Where the heavier nuclei go in HeH₄⁵⁺ as a piece of the face-centred cubic lattice

Sites 1–5 are fixed at (0,1,1), (1,0,1), (1,1,0), (2,1,1) and (3,2,1), in units of 1.6/√2. Arrangement I has He on 1; II has He on 2; III has He on 3; IV has He on 4; V has He on 5. The other sites hold protons. An electron in ℝ³ has H = −½Δ − Σ Zᵢ/rᵢ in atomic units, Zᵢ being the 5 charges and rᵢ its distances to them. How do I, II, III, IV and V rank by the ground energy E, and by E + U with the nuclear repulsion U?

Bounds are rounded outwards (lower ones down, upper ones up). Differences and the percentage come from the printed bounds.

First, each one's point group, its repulsion, and the upper bound from an atomic orbital exp(−Zᵢrᵢ) on the best site:
I (C₁): U = 8/1.6 + 2/√5.12 + 1/√7.68 + 1/3.2 + 2/√12.8 is in [7.11624, 7.11625]. Site 1 feels the potential 2/1.6 + 1/2.26 + 1/3.58 ≈ 1.97, and gives E ≤ −3.96.
II (C₁): U = 9/1.6 + 1/√5.12 + 1/√7.68 + 2/3.2 + 1/√12.8 is in [7.33229, 7.33230]. Site 2 feels the potential 3/1.6 + 1/3.2 ≈ 2.19, and gives E ≤ −4.17.
III (C₁): U = 9/1.6 + 1/√5.12 + 2/√7.68 + 1/3.2 + 1/√12.8 is in [7.38063, 7.38064]. Site 3 feels the potential 3/1.6 + 1/2.77 ≈ 2.24, and gives E ≤ −4.22.
IV (C₁): U = 9/1.6 + 2/√5.12 + 1/√7.68 + 1/3.2 + 1/√12.8 is in [7.46173, 7.46174]. Site 4 feels the potential 3/1.6 + 1/2.26 ≈ 2.32, and gives E ≤ −4.30.
V (C₁): U = 7/1.6 + 1/√5.12 + 2/√7.68 + 2/3.2 + 2/√12.8 is in [6.72264, 6.72265]. Site 5 feels the potential 1/1.6 + 1/2.77 + 1/3.2 + 1/3.58 ≈ 1.58, and gives E ≤ −3.57.

By Lieb's monotonicity theorem, E can't fall if none of the 10 distances shrinks. No matching of equal nuclei does that for any two of I, II, III, IV and V.

Write E = −k²/2. Relative to −½Δ + k²/2, each k/rᵢ has the eigenvalue 1/n on the nth shell of Sturmians (hydrogen orbitals with exponent k) about its site. Raising these to 1/(N+1) past shell N can only strengthen the attraction, and dropping them only weaken it, so finite matrices enclose E (Birman–Schwinger). The table has these enclosures, and how many of the 10 pairs they order.
N | I | II | III | IV | V | by E | by E+U | time
2 | [−5.60, −2.88] | [−5.62, −3.01] | [−5.62, −3.02] | [−5.61, −2.97] | [−5.58, −2.49] | 0 | 0 | 60 ms
4 | [−4.41, −3.74] | [−4.55, −3.95] | [−4.56, −4.00] | [−4.56, −4.06] | [−4.15, −3.36] | 0 | 0 | 0.1 s
6 | [−4.21, −3.97] | [−4.39, −4.18] | [−4.41, −4.24] | [−4.44, −4.28] | [−3.85, −3.57] | 6 | 0 | 0.5 s
9 | [−4.150, −4.075] | [−4.333, −4.269] | [−4.367, −4.310] | [−4.396, −4.344] | [−3.754, −3.659] | 8 | 3 | 6.0 s

N = 9 leaves open II/III, III/IV in E, and I/II, I/III, I/V, II/III, II/V, III/IV, III/V in E + U. The ground state is invariant under its point group, and the same shells give a floor ρ under the second invariant level. So an invariant Gaussian trial function with variance σ² has Temple's E ≥ ⟨H⟩ − σ²/(ρ − ⟨H⟩).
I: 565 functions (9.0 s) give E ≤ ⟨H⟩ ≤ −4.120512 and σ² ≤ 0.000101; with ρ = −3.25, E(I) ≥ −4.120512 − 0.000101/0.870512 ≥ −4.12063.
II: 565 functions (8.9 s) give E ≤ ⟨H⟩ ≤ −4.308470 and σ² ≤ 0.000128; with ρ = −3.13, E(II) ≥ −4.308470 − 0.000128/1.17847 ≥ −4.30858.
III: 565 functions (8.8 s) give E ≤ ⟨H⟩ ≤ −4.345107 and σ² ≤ 0.000132; with ρ = −3.1, E(III) ≥ −4.345107 − 0.000132/1.245107 ≥ −4.34522.
IV: 565 functions (8.8 s) give E ≤ ⟨H⟩ ≤ −4.375218 and σ² ≤ 0.000130; with ρ = −3.24, E(IV) ≥ −4.375218 − 0.000130/1.135218 ≥ −4.37534.
V: 565 functions (8.9 s) give E ≤ ⟨H⟩ ≤ −3.713163 and σ² ≤ 0.000107; with ρ = −3.33, E(V) ≥ −3.713163 − 0.000107/0.383163 ≥ −3.71345.

With the best bounds above, the differences in E are III − IV in [0.02999, 0.03024], II − III in [0.03652, 0.03675], I − II in [0.18784, 0.18807] and V − I in [0.40706, 0.40747]. So IV < III < II < I < V. The widest enclosure is 0.043% of the least difference between IV and V, 0.661768. The differences in E + U are V − I in [0.01345, 0.01388], II − V in [0.01422, 0.01464], III − II in [0.01158, 0.01183] and IV − III in [0.05085, 0.05112]. So I < V < II < III < IV. I beats V although its nuclei repel more.